Ising model on the hcp lattice, with J₁, J₁′, J₃, J₄′ and h

The infinite hcp lattice consists of the integer points (x, y, z) with x − y ≡ 0 mod 3 for even z and x − y ≡ 1 mod 3 for odd z, with metric R² = x² + xy + y² + 2z². Each site has a spin σ = ±1, and H = Σ J σᵢσⱼ − Σ h σᵢ, counting each pair once, with couplings labelled by symmetry class.

class | R² | example | pairs per site
1 | 3 | (0,0,0) to (1,1,0), Δz = 0 | 3
1′ | 3 | (0,0,0) to (1,0,1), Δz = ±1 | 3
3 | 8 | (0,0,0) to (0,0,2) | 1
4′ | 9 | (0,0,0) to (3,0,0), Δz = 0 | 3

Bound the ground-state energy per site, E₀, for (J₁, J₁′, J₃, J₄′, h) = (12, 1, 1, 1, 15), (12, −12, 7, −7, 1), (3, −1, −1, −1, 1) and (−8, 2, 3, 5, 17).

With spatial averages M = ⟨σ⟩ and C = ⟨σᵢσⱼ⟩, the energy per site is E = 3J₁C₁ + 3J₁′C₁′ + J₃C₃ + 3J₄′C₄′ − hM. An inequality that holds in every state of a small cluster can be averaged over all the cluster's symmetry images. That makes it a linear constraint on these moments in any configuration, periodic or not. Below, a, b, c, … are the values on a cluster's sites, in order, and brackets give the classes of their pairs. Each step adds a constraint that the last optimum violates, and minimizes E again. The steps were picked from a wider search, with the final certificate known.

For (12, 1, 1, 1, 15), E = −15M + 36C₁ + 3C₁′ + C₃ + 3C₄′. Term by term, E ≥ −58 at the moments (M, C₁, C₁′, C₃, C₄′) = (1, −1, −1, −1, −1).
On the pair a (0,0,0), b (1,1,0) [in class 1], L₁ = ⟨(1−a)(1−b)⟩ = 1 − 2M + C₁ ≥ 0. It was −2 at the last optimum; now linear programming gives E ≥ −43 at (0, −1, −1, −1, −1).
On the equilateral triangle a (0,0,0), b (1,1,0), c (−1,2,0) [all pairs in class 1], ⟨(a+b+c)²⟩ = 3 + 6C₁ ≥ 1, as the sum is odd, so L₂ = 1 + 3C₁ ≥ 0. It was −2; now E ≥ −24 at (1/3, −1/3, −1, −1, −1).
On (0,0,0), (3,0,0) [in class 4′], L₃ = ⟨(1−a)(1−b)⟩ = 1 − 2M + C₄′ ≥ 0. It was −2/3; now E ≥ −22 at (1/3, −1/3, −1, −1, −1/3).
On (0,0,0), (0,0,2) [in class 3], L₄ = ⟨(1−a)(1−b)⟩ = 1 − 2M + C₃ ≥ 0. It was −2/3; now E ≥ −64/3 at (1/3, −1/3, −1, −1/3, −1/3).
On the rhombus a (2,−1,0), b (0,0,0), c (3,0,0), d (1,1,0) [ab, ac, ad, bd, cd in class 1; bc in 4′], ⟨(a+b+c+d−1)²⟩ = 5 − 8M + 10C₁ + 2C₄′ ≥ 1, so L₅ = 2 − 4M + 5C₁ + C₄′ ≥ 0. It was −4/3; now E ≥ −52/3 at (1/3, −1/3, −1, −1/3, 1).
On the tetrahedron a (1,0,−1), b (0,0,0), c (1,1,0), d (1,0,1) [bc in 1; ab, ac, bd, cd in 1′; ad in 3], ⟨(a+b+c+d−1)²⟩ = 5 − 8M + 2C₁ + 8C₁′ + 2C₃ ≥ 1, so L₆ = 2 − 4M + C₁ + 4C₁′ + C₃ ≥ 0. It was −4; now E ≥ −29/2 at (0, −1/3, −1/6, −1, −1/3).
On the triangular bipyramid a (1,0,−1), b (2,−1,0), c (0,0,0), d (1,1,0), e (1,0,1) [bc, bd, cd in 1; ab, ac, ad, be, ce, de in 1′; ae in 3], ⟨(a+b+c+d+e)²⟩ = 5 + 6C₁ + 12C₁′ + 2C₃ ≥ 1, so L₇ = 2 + 3C₁ + 6C₁′ + C₃ ≥ 0. It was −1; now E ≥ −72/5 at (1/5, −1/3, −1/15, −3/5, 7/15).
The certificate is E + 72/5 = (67/10)L₂ + (3/10)L₄ + 3L₅ + (3/5)L₆ + (1/10)L₇, in which no term is negative. From above, a search of periodic cells suggests σ = −1 only where 2x − z ≡ 0, 1 mod 5 (10-site cell). Per cell 20 of 30, 16 of 30, 8 of 10 and 8 of 30 pairs are antiparallel, which matches the optimum, so E₀ = −72/5.
Relative to the ordering energy (a uniformly random configuration’s energy minus this one’s), 72/5, the gap went 303%, 199%, 67%, 53%, 48%, 20%, 0.69%, 0, and dropping one constraint reopens it to 77% (L₂), 0.69% (L₄), 27% (L₅), 1.9% (L₆) or 0.69% (L₇). The simpler choice of σ = −1 only where 2x + 2y + z ≡ 0, 3 mod 4 (4-site cell) has moments (0, −1/3, 0, −1, −1/3), so the certificate's nonzero term is L₆ = 2/3, and it lies (3/5)·(2/3) = 2/5 above the lower bound.

For (12, −12, 7, −7, 1), E = −M + 36C₁ − 36C₁′ + 7C₃ − 21C₄′. With L₁ to L₇, E ≥ −76 at (0, −1/3, 1, −1, 1).
On (0,0,0), (1,1,0), (1,0,1) [ab in 1; ac, bc in 1′], (a+b−c)² ≥ 1 gives L₈ = 1 + C₁ − 2C₁′ ≥ 0. It was −4/3; now E ≥ −52 at (0, −1/3, 1/3, −1, 1).
On (0,0,0), (1,0,1), (0,0,2) [ab, bc in 1′; ac in 3], (a−b+c)² ≥ 1 gives L₉ = 1 − 2C₁′ + C₃ ≥ 0. It was −2/3; now E ≥ −143/3 at (1/3, −1/3, 1/3, −1/3, 1).
On the regular tetrahedron a (2,−1,0), b (0,0,0), c (1,1,0), d (1,0,1) [ab, ac, bc in 1; ad, bd, cd in 1′], ⟨(a+b+c−d−1)²⟩ = 5 − 4M + 6C₁ − 6C₁′ ≥ 1, so L₁₀ = 2 − 2M + 3C₁ − 3C₁′ ≥ 0. It was −2/3; now E ≥ −142/3 at (0, −1/3, 1/3, −1/3, 1).
On the sites of L₇, ⟨(b+c+d−a−e)²⟩ = 5 + 6C₁ − 12C₁′ + 2C₃ ≥ 1, so L₁₁ = 2 + 3C₁ − 6C₁′ + C₃ ≥ 0. It was −4/3; now E ≥ −40 at (0, −1/3, 0, −1, 1).
The certificate is E + 40 = 6L₂ + (1/2)L₄ + 6L₁₁ + (1/2)(1 + C₃) + 21(1 − C₄′). Take σ = −1 only where 4x + 3z ≡ 0, 1, 2, 3, 5, 10 mod 12 (12-site cell). Per cell 24 of 36, 18 of 36, 12 of 12 and 0 of 36 pairs are antiparallel, which matches the optimum, so E₀ = −40.
Relative to the ordering energy, 40, the gap went 90%, 30%, 19%, 18%, 0, and dropping one constraint reopens it to 24% (L₂), 0.42% (L₄) or 18% (L₁₁). For general couplings the multipliers are (2J₁ + J₁′)/2 on L₂, h/2 on L₄, −J₁′/2 on L₁₁, (J₁′ + 2J₃ − h)/2 on (1 + C₃) and −3J₄′ on (1 − C₄′). Varying J₄′ alone, the proof holds for J₄′ ≤ 0. Above 0 the structure is beaten by σ = −1 only where 2x + 2y + z ≡ 0, 3 mod 4 (4-site cell), with moments (0, −1/3, 0, −1, −1/3).

For (3, −1, −1, −1, 1), E = −M + 9C₁ − 3C₁′ − C₃ − 3C₄′. With L₁ to L₁₁, E ≥ −8 at (0, −1/3, 1/3, 1, 1).
On a (2,−1,0), b (0,0,0), c (3,0,0), d (1,1,0), e (1,0,1), f (0,2,1) [ab, ac, ad, bd, cd, ef in 1; ae, be, de, df in 1′; bf, ce in a further class 2, with R² = 6; af, cf in a further class 4, with R² = 9; bc in 4′], ⟨(a+2b−c+d−2e−f+1)²⟩ = 13 + 10C₁ − 18C₁′ − 4C₄′ ≥ 1, so L₁₂ = 6 + 5C₁ − 9C₁′ − 2C₄′ ≥ 0. It was −2/3; now E ≥ −71/9 at (1/9, −1/3, 7/27, 1, 1).
On a (0,0,0), b (1,1,0), c (−1,2,0), d (0,3,0), e (1,0,1), f (0,2,1), add these lines, whose means follow the arrows:
  bc + bd + cd + ef → 4C₁
  −(ae + be + bf + cf) − 2df → −6C₁′
  −2ad → −2C₄′
  af − ce → 0, in class 2
Over 2⁶ states the least sum is −4, so L₁₃ = 2 + 2C₁ − 3C₁′ − C₄′ ≥ 0. It was −4/9; now E ≥ −23/3 at (1/3, −1/3, 1/9, 1, 1).
The certificate is E + 23/3 = (13/6)L₂ + (1/2)L₁₀ + (1/2)L₁₃ + (1 − C₃) + (5/2)(1 − C₄′). Take σ = −1 only where y ≡ 0 mod 3 (6-site cell). Per cell 12 of 18, 8 of 18, 0 of 6 and 0 of 18 pairs are antiparallel, which matches the optimum, so E₀ = −23/3.
Relative to the ordering energy, 23/3, the gap went 4.3%, 2.9%, 0, and dropping one constraint reopens it to 29% (L₂) or 2.9% (L₁₃). Dropping just L₁₀ costs nothing. As C₁′ = 1/9 + (2/9)L₂ − (1/3)L₁₃ + (1/3)(1 − C₄′), any configuration within ε of E₀ has 1/9 − (2/3)ε ≤ C₁′ ≤ 1/9 + (2/15)ε.

For (−8, 2, 3, 5, 17), E = −17M − 24C₁ + 6C₁′ + 3C₃ + 15C₄′. With L₁ to L₁₃, E ≥ −45 at (0, 1, −1/2, −1, −1).
On (0,0,0), (3,0,0), (1,1,0) [ac, bc in 1; ab in 4′], (a+b−c)² ≥ 1 gives L₁₄ = 1 − 2C₁ + C₄′ ≥ 0. It was −2; now E ≥ −23 at (1, 1, 0, 1, 1).
On (0,0,0), (1,0,1) [in class 1′], L₁₅ = ⟨(1−a)(1−b)⟩ = 1 − 2M + C₁′ ≥ 0. It was −1; now E ≥ −21 at (3/7, 3/7, −1/7, −1/7, −1/7).
On the centred triangle a (0,0,0), b (3,0,0), c (1,1,0), d (0,3,0) [ac, bc, cd in 1; ab, ad, bd in 4′], ⟨(a+b−c+d−1)²⟩ = 5 − 4M − 6C₁ + 6C₄′ ≥ 1, so L₁₆ = 2 − 2M − 3C₁ + 3C₄′ ≥ 0. It was −4/7; now E ≥ −20 at (2/5, 3/5, −1/5, −1/5, 1/5).
On a (1,0,−1), b (1,3,−1), c (2,−1,0), d (0,0,0), e (3,0,0), f (1,1,0), g (−1,2,0), k (2,2,0), l (0,3,0), m (1,4,0), o (1,0,1), p (1,3,1), add:
  −2(e + g) − 4f − 6(c + d + k + l) − 8(a + b + m + o + p) → −72M
  2(cf + df) − 2(ef + fg + fk + fl + kl) − 3(ce + dg) − 6(ek + gl) → −24C₁
  4(ac + ad + af + bk + bl + bm + co + do + fo + kp + lp + mp) → 48C₁′
  4(ao + bp) → 8C₃
  6(el + gk) + 3(cg + ck + de + dl) → 24C₄′
  4(em + gm) − 2eg − 3(cl + dk) → 0, in a further class 6, with R² = 12
Over 2¹² states the least sum is −48, so L₁₇ = 6 − 9M − 3C₁ + 6C₁′ + C₃ + 3C₄′ ≥ 0. It was −1/5; now E ≥ −139/7 at (3/7, 13/21, −1/7, −1/7, 5/21).
The certificate is E + 139/7 = (16/7)L₄ + 9L₁₄ + (12/7)L₁₅ + (9/7)L₁₆ + (5/7)L₁₇. Take σ = −1 only where 2x − 2y + z ≡ 0, 5, 6, 13 mod 14 (14-site cell). Per cell 8 of 42, 24 of 42, 8 of 14 and 16 of 42 pairs are antiparallel, which matches the optimum, so E₀ = −139/7.
Relative to the ordering energy, 139/7, the gap went 127%, 16%, 5.8%, 0.72%, 0, and dropping one constraint reopens it to 10% (L₄), 26% (L₁₄), 5.8% (L₁₅), 3.2% (L₁₆) or 0.72% (L₁₇). For general couplings the multipliers are (5J₃ + h − 2J₁ − 6J₁′ − 4J₄′)/7 on L₄, −3J₁ − 3J₄′ on L₁₄, (6h − 12J₁ − 15J₁′ − 12J₃ − 24J₄′)/7 on L₁₅, (5J₁ − 6J₁′ − 2J₃ + 10J₄′ + h)/7 on L₁₆ and (2J₁ + 6J₁′ + 2J₃ + 4J₄′ − h)/7 on L₁₇. Varying h alone, the proof holds for 15 ≤ h ≤ 22. Above 22 the structure is beaten by σ = +1 everywhere, with moments (1, 1, 1, 1, 1).

The searches whose results were kept took 2 s.